Two electrons in an elliptic quantum dot

Two electrons in a trap with frequencies 1 and 3 have the relative Hamiltonian H = p² + ¼[x² + 9y²] + λ/r on ℝ², in oscillator units, with λ = 6. E₁ ≤ E₂ ≤ … are its triplet levels that are odd in x and even in y.

Bounds, including ρ, are rounded outwards (lower ones down, upper ones up). Gaps come from the printed numbers.

At λ = 0, the levels (i + ½) + 3(j + ½), with i odd and j even, begin with 3 at (1, 0), 5 at (3, 0), 7 at (5, 0), 9 at (1, 2), 9 at (7, 0) and 11 at (3, 2). The tangent 6/r ≥ 9/2.52 − 3r²/2.52³ takes 0.74986 off each squared trap frequency, leaving modes 0.50014 and 2.87231. So E₁ ≥ 5.757 from 3.57143 + 1.5 × 0.50014 + 0.5 × 2.87231 and E₂ ≥ 6.758 from 3.57143 + 3.5 × 0.50014 + 0.5 × 2.87231.

Trial functions are rᵏ cos lθ exp(−0.425r²), with θ the angle from the x axis and |l| ≤ k ≤ D. H sends rᵏ to (l² − k²)rᵏ⁻² + λrᵏ⁻¹ + (1.7k + 1.7)rᵏ + (1.5275 − 2 cos²θ)rᵏ⁺², and between l = 1, 3 and 5, cos²θ has diagonal 3/4, 1/2, 1/2 and couplings 1/4 and 1/4.

Levels rise with λ, and if Eₙ₊₁ ≥ ρ, a state with mean η < ρ and variance σ² proves Eₙ ≥ η − σ²/(ρ − η). So start from E₆ ≥ 11, and raise λ while the Ritz value of E₅ (D = 28) stays under that.
λ | Ritz values just below η | η − σ²/(ρ − η) | from here on
3.8 | 5.21, 6.98, 8.79, 10.62 | 10.9353 − (1.0×10⁻⁶)/(11 − 10.9353) | E₅ ≥ 10.935
4.4 | 5.50, 7.26, 9.05 | 10.8627 − (9.0×10⁻⁶)/(10.935 − 10.8627) | E₄ ≥ 10.862

At λ = 6, take ρ = 10.862. On the lowest three Ritz vectors, each negative eigenvalue μ of H − ρ against (H − ρ)² gives one of Lehmann's lower bounds ρ + 1/μ, from E₃ down. E₁'s gap is relative to its Coulomb shift 3.23.
D | functions | E₃ | E₂ | E₁ | σ² for E₁ | gap | time
4 | 6 | [7.13, 13.10] | [4.96, 9.34] | ≤ 6.576 | 2.0 | – | 8 ms
6 | 12 | [7.96, 11.14] | [6.14, 8.42] | ≤ 6.307 | 0.69 | – | 9 ms
8 | 20 | [8.16, 10.27] | [6.24, 8.10] | [3.96, 6.25] | 0.18 | 71% | 10 ms
12 | 42 | [9.21, 9.79] | [7.921, 7.970] | [6.2269, 6.2286] | 0.0064 | 0.053% | 30 ms
16 | 72 | [9.696, 9.737] | [7.9627, 7.9641] | [6.228201, 6.228230] | 0.00013 | 0.00090% | 40 ms
24 | 156 | [9.734421, 9.734460] | [7.96391648, 7.96391705] | [6.228225323, 6.228225329] | 2.5×10⁻⁸ | 1.9×10⁻⁷% | 0.096 s
For E₁ alone, ρ = 6.758 would have served too. E₁'s trial state has weights 0.7153, 0.2306, 0.0458, 0.0071, 0.0010, 0.0001 in l = 1, 3, 5, 7, 9, 11, and under 0.0001 in each other l.